How low can the lattice energy of rigid-ion Ag₂MoO₄ be, over all crystal structures?

Ions are modelled as classical hard spheres with central point charges: Ag⁺ of radius 1.15 Å, Mo⁶⁺ of radius 0.45 Å and O²⁻ of radius 1.4 Å. Two ions that don't overlap have the energy Z_i Z_j/r, with r in Å, so the unit is e²/(4πε₀ Å), about 14.4 eV. The radii only define a model, which needn't reproduce a real compound. Bound E₀, the infimum of the Ewald energy per formula unit over all periodic arrangements with the composition Ag₂MoO₄, at any density and with any cell.

Bounds are rounded outwards (lower ones down, upper ones up), and the separate crystals' energies up. Gaps come from the printed bounds, as does the final percentage saved, which is rounded up.

Onsager spreads each charge over its ion's surface. By Newton's theorem no pair energy changes, and the total with the self-energies Z²/(2R) is a nonnegative field energy. So E₀ ≥ −(2/1.15 + 36/0.45 + 16/1.4)/2 ≈ −(1.7391 + 80 + 11.4286)/2 ≥ −46.6. Shells of like sign may overlap, since that only lowers their repulsion. So the cations' shells can grow by δ if the anions' shrink by δ. The best δ solves 2/(1.15 + δ)² + 36/(0.45 + δ)² = 16/(1.4 − δ)², and δ = 0.66 gives E₀ ≥ −(2/1.81 + 36/1.11 + 16/0.74)/2 ≈ −(1.105 + 32.4324 + 21.6216)/2 ≥ −27.58.

The contact distances are Ag–Ag 2.3, Ag–Mo 1.6, Ag–O 2.55, Mo–Mo 0.9, Mo–O 1.85, O–O 2.8, and the radius ratios are 0.82 and 0.32. Each structure type (or its antitype) below has its free parameters tuned within a range and is shrunk until ions touch. Only the nearest shells are listed.
type | O around Ag | O around Mo | touching, to 0.5% | volume (Å³) | E, at most
K₂NiF₄ (c/a = 3.47) | 1 at 2.56, 4 at 2.82 | 6 at 1.98, 16 at 4.43 | Ag–O, O–O | 108 | −20.04
spinel | 6 at 2.58, 6 at 4.13 | 4 at 1.85, 12 at 3.99 | Mo–O | 114 | −19.54
The first is I4/mmm with a = 3.963 and c/a = 3.467, Ag at (0, 0, 0.33), Mo at (0, 0, 0), O at (0, 1/2, 0) and (0, 0, 0.144). Separate crystals, Ag₂O (fluorite type, −1.975) + MoO₃ (ReO₃ type, −18.089), give −20.06, which is lower.
The K₂NiF₄ type lies 7.54 above the better smearing bound. Overlapping shells account (from unrounded values) for under 0.1% (Ag–Ag), and field energy for the rest.

More generally, replace each pair energy by a smooth h_ij(r) that is no larger beyond contact. If the matrix of Fourier transforms ĥ_ij(k) is positive semidefinite, the sum of h over all pairs and self-pairs is a sum of squares over k, so E₀ ≥ −[2h_AgAg(0) + h_MoMo(0) + 4h_OO(0)]/2. A semidefinite program takes h_ij as a Gaussian-smoothed pair energy plus a polynomial in r² times a Gaussian, and interval arithmetic verifies it. Its dual is the relaxed optimum, a set of neighbour shells (uncertified, and counted only above 0.02 neighbours) that no crystal need have. Gaps are relative to the best lattice energy found.
method | O touching Ag | O touching Mo | h_AgAg(0), h_MoMo(0), h_OO(0) | lower bound | gap | seconds (per Gaussian width)
ionic radii | – | – | 0.870, 80.000, 2.857 | −46.6 | 132% | –
shifted radii | – | – | 0.552, 32.432, 5.405 | −27.58 | 37% | –
degree 3 | 0 | 8.89 | 0.533, 24.196, 5.229 | −23.09 | 15% | 0.2
degree 7 | 1.14 | 7.2 | 0.445, 23.068, 5.177 | −22.34 | 11% | 0.7
degree 15 | 1.13 | 7.13 | 0.442, 23.007, 5.172 | −22.29 | 11% | 1.7
degree 23 | 1.13 | 7.13 | 0.441, 23.009, 5.171 | −22.29 | 11% | 2.8
So −22.29 ≤ E₀ ≤ −20.06.

nearest shells | relaxed optimum | K₂NiF₄ type
Ag around Ag | 5.81 at 5.93, 4.92 at 7.33 | 4 at 3.56, 4 at 3.96
Mo around Ag | 1.18 at 4.23, 0.44 at 6.55 | 4 at 3.65, 1 at 4.53
O around Ag | 1.13 at 2.55, 3.48 at 4.54 | 1 at 2.56, 4 at 2.82
Mo around Mo | 8.17 at 3.55, 6.46 at 4.40 | 4 at 3.96, 4 at 5.60
O around Mo | 7.13 at 1.85, 29.4 at 3.84 | 6 at 1.98, 16 at 4.43
O around O | 12.3 at 2.80, 13.2 at 4.27 | 6 at 2.80, 4.5 at 3.96
Without the hard cores between like charges, the bound falls to −24.74, and the optimum has O–O pairs at 1.96.

So forming Ag₂MoO₄ from the separate crystals above can save at most 12% of their lattice energy.